A donor with mass ratio 2 in a magnetic field of 0.8, m = −1: a short moment bootstrap, with its complete proof

An electron moves at distance r from a charge 1 fixed at the origin, and at distance ρ from the z axis. Its mass is 2 along z and 1 across, so throughout, the z terms of ∇² and of products of gradients are divided by 2. A magnetic field of strength 0.8 is parallel to z. In the symmetric gauge, and with spin left out, it adds 0.8²/8 times the squared distance from the axis, and 0.8/2 times the angular momentum about it. E is the lowest level with angular momentum −1 about the z axis. In the crystal's effective atomic units
  H = −∇²/2 + V, with V = −1/r − 2/5 + 2ρ²/25.
A large variational calculation gives a computed E, which guides the searches but is not used in the proofs. The task is to bound E from both sides without a basis set, by a proof that can be checked by hand.

The configurations are 0 ≤ ρ ≤ r. The lowest state is unique and has no nodes beyond those that its symmetry forces, so it is χ times a function of r and ρ, where χ = x − iy. As ∇²χ = 0, ∇²(χf) = χΔf, where Δf = ∇²f + 2∇χ·∇f/χ. Then
  |∇r|² = 1/2 + ρ²/(2r²), |∇ρ|² = 1, ∇r·∇ρ = ρ/r, Δr = 4/r − ρ²/(2r³), Δρ = 3/ρ.

Let ψ be the lowest state, ⟨X⟩ the mean of X with weight |ψ|², and g = ∇ ln(ψ/χ). For any function f, ⟨f(H − E)⟩ = 0, which after integrating by parts reads
  ⟨f|g|²/2 + f(V − E) − Δf/4⟩ = 0.
For any vector field Y, integrating by parts gives
  ⟨Y·g + div Y/2⟩ = 0,
where div includes the weight |χ|², so that div(h∇v) = ∇h·∇v + hΔv. Here Y and ∇f must stay bounded near the charges, have no jumps, and grow at most like a power, so that no boundary term is left. The bootstrap keeps a few of these identities, forgets that they come from a wave function, and allows any probability distribution of the configuration and of g that satisfies them. The bound is the lowest energy of any allowed distribution. An identity that this distribution already satisfies can't improve it alone. One that it violates may not either, if other distributions tie with it. To prove a bound, add the identities with multipliers, so that f and Y become sums, and κ multiplies the virial theorem, ⟨|g|²/2 − V′/2⟩ = 0, where V′ is the derivative of V with respect to a dilation, which multiplies each term by its degree in length. Completing the square in g gives
  ⟨f(V − E) − κV′/2 − Δf/4 + div Y/2 − |Y|²/(2(f + κ))⟩ ≤ 0, provided that f ≥ 0 and f + κ ≥ 0.
So if the function in these brackets is nowhere negative with E₀ in place of E, then (E − E₀)⟨f⟩ ≥ 0, and E ≥ E₀. “Proved” means that this was verified rigorously for all configurations by Bernstein subdivision. Proved bounds are rounded outwards, the window comes from the printed bounds, and its percentage is rounded up. Limits are for ε → 0⁺, and a vanishing probability can still add to a mean that is large there. The distributions are rounded, so they meet even the kept identities only to within about 3% of their terms.

Each round scans a list of 11 simple identities for single additions, taking each f with its matching Y. It also looks for groups, by adding all the identities up to some degree and, if they gain, dropping the least useful in turn. It sets aside additions that gain too little, are numerically doubtful, or would bring more than 6 new identities or 12 in all. Of the rest it keeps the one with the largest estimate of ln(old gap/new gap)/(n + 1), even if another has a better bound. Here n is the number of identities added, and the gap is to the computed E. Any other additions shown are picked afterwards, and only if their bounds are worse and don't nearly tie. The tests on the distributions also come afterwards, and play no part in the choice.

Start with (1) and (2):
  (1) f = 1: ⟨|g|²⟩/2 − ⟨1/r⟩ − 2/5 + 2⟨ρ²⟩/25 − E = 0.
  (2) Y = ∇r: ⟨∇r·g⟩ + 2⟨1/r⟩ − ⟨ρ²/r³⟩/4 = 0.
With f = 1 and Y = 0.6∇r, E ≥ −0.49 is proved.
The allowed distribution with the lowest energy is about this one (computed), which no wave function has:
  probability 0.89 at r = 1/ε, ρ = 0 (far away, along the axis), with g = −0.6∇r
  probability 0.11 at r = 0.6, ρ = 0.6 (perpendicular to the axis), with g = −0.6∇r

Round 1. Some of the candidate identities, tested on this distribution with E = −0.49:
  (3) The virial theorem, from ⟨[H, G]⟩ = 0 for the generator G of dilations: ⟨|g|²⟩/2 − ⟨1/r⟩/2 − 2⟨ρ²⟩/25 = 0.
    Here the left side is 0.0999 − 0.0917 − 0.0032 ≈ 0.0050.
  (4) Y = ρ∇ρ: ⟨ρ∇ρ·g⟩ + 2 = 0.
    Here the left side is −0.04 + 2.00 ≈ 1.96.
Adding identities to those kept so far would give (computed):
  (3): no gain (meaning under about 1% of what is left to gain)
  (4): E ≥ −0.16
Keep (4). With f = 1 and Y = 0.58∇r + 0.27ρ∇ρ, E ≥ −0.161 is proved.
The allowed distribution with the lowest energy is about this one (computed), which no wave function has:
  probability 1 at r = 1.85, ρ = 1.85 (perpendicular to the axis), with g = −0.58∇r − 0.5∇ρ
  probability 0.077ε at r = ε, ρ = ε (at the origin, perpendicular to the axis), with g = −0.58∇r

Round 2. Some of the candidate identities, tested on this distribution with E = −0.161:
  (5) f = ρ²: ⟨ρ²|g|²⟩/2 − 2 − ⟨ρ²/r⟩ − 2⟨ρ²⟩/5 + 2⟨ρ⁴⟩/25 − E⟨ρ²⟩ = 0.
    Here the left side is 2.00 − 2.00 − 1.85 − 1.37 + 0.94 + 0.55 ≈ −1.73.
  (6) Y = ρ²∇r: ⟨ρ²∇r·g⟩ + 3⟨ρ²/r⟩ − ⟨ρ⁴/r³⟩/4 = 0.
    Here the left side is −3.70 + 5.55 − 0.46 ≈ 1.39.
  (3) as above.
    Here the left side is 0.583 − 0.309 − 0.274 ≈ 0.000.
  (7) f = r: ⟨r|g|²⟩/2 − ⟨1/r⟩ + ⟨ρ²/r³⟩/8 − 1 − 2⟨r⟩/5 + 2⟨rρ²⟩/25 − E⟨r⟩ = 0.
    Here the left side is 1.08 − 0.62 + 0.08 − 1.00 − 0.74 + 0.51 + 0.30 ≈ −0.39.
  (8) Y = r∇r: ⟨r∇r·g⟩ + 9/4 = 0.
    Here the left side is −2.00 + 2.25 ≈ 0.25.
  (9) f = r²: ⟨r²|g|²⟩/2 − 9/4 − ⟨r⟩ − 2⟨r²⟩/5 + 2⟨r²ρ²⟩/25 − E⟨r²⟩ = 0.
    Here the left side is 2.00 − 2.25 − 1.85 − 1.37 + 0.94 + 0.55 ≈ −1.98.
  (10) Y = r²∇r: ⟨r²∇r·g⟩ + 5⟨r⟩/2 + ⟨ρ²/r⟩/4 = 0.
    Here the left side is −3.70 + 4.63 + 0.46 ≈ 1.39.
Adding identities to those kept so far would give (computed):
  (5) and (6): E ≥ −0.115
  (3): no gain
  (7) and (8): no gain
  (9) and (10): no gain
Keep (5) and (6). Leaving one of them out would give, for example (computed):
  (5) alone: no gain
With f = 1 + 0.024ρ² and Y = (0.596 + 0.07ρ²)∇r + 0.211ρ∇ρ, E ≥ −0.116 is proved.
The allowed distribution with the lowest energy is about this one (computed), which no wave function has:
  probability 0.508 at r = 1.14, ρ = 1.14 (perpendicular to the axis), with g = −0.666∇r − 0.233∇ρ
  probability 0.4 at r = 2.63, ρ = 2.63 (perpendicular to the axis), with g = −0.926∇r − 0.476∇ρ
  probability 0.092 at r = 1/ε, ρ = 0 (far away, along the axis), with g = −0.596∇r

Round 3. Some of the candidate identities, tested on this distribution with E = −0.116:
  (9) as above.
    Here the left side tends to −∞.
  (10) as above.
    Here the left side tends to −∞.
  (3) as above.
    Here the left side is 0.607 − 0.299 − 0.274 ≈ 0.034.
  (7) as above.
    Here the left side tends to −∞.
  (8) as above.
    Here the left side tends to −∞.
  (11) Y = rρ∇ρ: ⟨rρ∇ρ·g⟩ + 2⟨r⟩ + ⟨ρ²/r⟩/2 = 0.
    Here the left side tends to +∞.
Adding identities to those kept so far would give (computed):
  (9) and (10): no gain
  (3): E ≥ −0.114
  (7) and (8): no gain
  (3), (7), (8) and (11): E ≥ −0.067
Keep (3), (7), (8) and (11). Leaving one of them out would give, for example (computed):
  (3), (7) and (8) alone: E ≥ −0.114
  (7), (8) and (11) alone: E ≥ −0.083
With none left out, the optimum is near f = 1 + 2.14r, Y = (2.24 + 2.49r − 0.00529ρ²)∇r + (0.798rρ − 1.63ρ)∇ρ and κ = 1.22.
One more round was tried, but did not end in a better proved bound. The best bound proved along the way, by Bernstein subdivision, is E ≥ −0.0672, with f = 1 + 2.15r, Y = (2.25 + 2.5r − 0.005ρ²)∇r + (0.8rρ − 1.63ρ)∇ρ and κ = 1.2.

No short proof is found for E₀ = −0.068 or −0.07, so settle for E₀ = −0.072. Try larger and larger scales for the multipliers, rounding them to whole numbers one at a time and optimizing the rest again. The shortest proof found has f = 7 + 16r, Y = (17 + 18r)∇r + (6rρ − 12ρ)∇ρ and κ = 9. Then
  Δf = 64/r − 8ρ²/r³
  div Y = 68/r − 17ρ²/(2r³) + 33 + 24r + 6ρ²/r
  |Y|² = (17 + 18r)²/2 + (6rρ − 12ρ)² + 2ρ(17 + 18r)(6rρ − 12ρ)/r + ρ²(17 + 18r)²/(2r²)
  U = f(V − E₀) − κV′/2 − Δf/4 + div Y/2 = 6.5/r − 2.25ρ²/r³ − 1.796 + 6.752r + 3ρ²/r − 0.16ρ² + 1.28rρ²
No term of f or of f + κ is negative, so it remains to show that 2(f + κ)U ≥ |Y|². Multiply by D = 250r³, which is positive:
  2DU = 3250r² − 1125ρ² − 898r³ + 3376r⁴ + 1500r²ρ² − 80r³ρ² + 640r⁴ρ²
  D|Y|² = 36125r³ + 36125rρ² + 76500r⁴ − 25500r²ρ² + 40500r⁵ + 19500r³ρ² + 18000r⁴ρ² + 9000r⁵ρ²
  N = D(2(f + κ)U − |Y|²) = 52000r² − 18000ρ² + 1507r³ − 54125rρ² − 36852r⁴ + 49500r²ρ² + 13516r⁵ + 3220r³ρ² − 9040r⁴ρ² + 1240r⁵ρ²
Put ρ = rv, with r ≥ 0 and 0 ≤ v ≤ 1. Then
  N = 52000r² + 1507r³ − 36852r⁴ − 18000r²v² + 13516r⁵ − 54125r³v² + 49500r⁴v² + 3220r⁵v² − 9040r⁶v² + 1240r⁷v²
Rounding each coefficient down gives N ≥ 20Q, where
  Q = r²Q₁
  Q₁ = 2600 + 75r − 1845r² − 900v² + 675r³ − 2710rv² + 2475r²v² + 161r³v² − 452r⁴v² + 62r⁵v²
    = 5(1 − v²)Q₂ + v²Q₃
  Q₂ = 520 + 15r − 369r² + 135r³
    Its terms come closest to cancelling near r = 2, so try simple squares, including some that are small there, and choose among them by linear programming:
    = 130(1 + r)(2 − r)² + 15r + 21r² + 5r³
  Q₃ = 1700 − 2635r + 630r² + 836r³ − 452r⁴ + 62r⁵
    Its terms come closest to cancelling near r = 3.3, so try simple squares, including some that are small there, and choose among them by linear programming:
    = 66(5 − 5r + r²)² + 34r(3 − 4r + r²)² + 48r(7 − 9r + 2r²)²/7 + 50 + 23r + 4r³/7 + 6r⁴/7 + 4r⁵/7
In the final forms, every term is a product of squares and of factors that are nonnegative in the allowed ranges, so N ≥ 0 everywhere, and E ≥ −0.072.

For an upper bound, try ψ = χP exp(−S), with S = αr and P a polynomial. With the parameters optimized (computed), a constant polynomial gives −0.0188. Add up to three more terms, one at a time, for as long as each closes at least 5% of the gap to the computed E and leaves the working short.
For the first of them, eight candidates are tried. The best, and a few of those that do clearly worse, would give:
  r³: −0.0515
  r²: −0.0576
  ρ²: −0.0414
Keep r².
The other seven are tried for the next term, and are listed in the same way:
  r³: −0.0591
  ρ⁴: −0.0598
  r² − ρ²: −0.0576
  rρ²: −0.0583
Keep ρ⁴.
The other six are tried for the next term, and are listed in the same way:
  r³: −0.06001
  r: −0.05998
  rρ²: −0.05983
  r⁴: −0.05995
Keep r³.

Take S = 7r/4 and P = 52 + 65r² − ρ⁴ − 6r³. By the variational principle E ≤ ⟨WP² + |∇P|²/2⟩/⟨P²⟩, where ⟨X⟩ is now the mean of X with weight |χ|² exp(−2S). Here
  W = V + ΔS/2 − |∇S|²/2 = 5/(2r) − 7ρ²/(16r³) − 373/320 − 49ρ²/(64r²) + 2ρ²/25
  P² = 2704 + 6760r² − 624r³ + 4225r⁴ − 104ρ⁴ − 780r⁵ + 36r⁶ − 130r²ρ⁴ + 12r³ρ⁴ + ρ⁸
  |∇P|²/2 = 4225r² + 4225ρ² − 1170r³ − 1170rρ² + 81r⁴ + 81r²ρ² − 520ρ⁴ + 72rρ⁴ + 8ρ⁶
Averaged over directions with weight |χ|², ρ² → 4r²/5, ρ⁴ → 24r⁴/35, ρ⁶ → 64r⁶/105, ρ⁸ → 128r⁸/231 and ρ¹⁰ → 512r¹⁰/1001. The radial integral has the weight r⁴, with r from 0 to ∞. Every integrand is then a polynomial times an exponential, and ∫rⁿ exp(−kr) = n!/kⁿ⁺¹.
With the exact means, ⟨P²⟩ ≈ 38500 and ⟨WP² + |∇P|²/2⟩ ≈ −2309, which proves E ≤ −0.0599.

Together, −0.072 ≤ E ≤ −0.0599, a window of 0.0121. The continuum for this symmetry starts at 0.4, so the state is bound, and the window is at most 2.7% of its binding energy.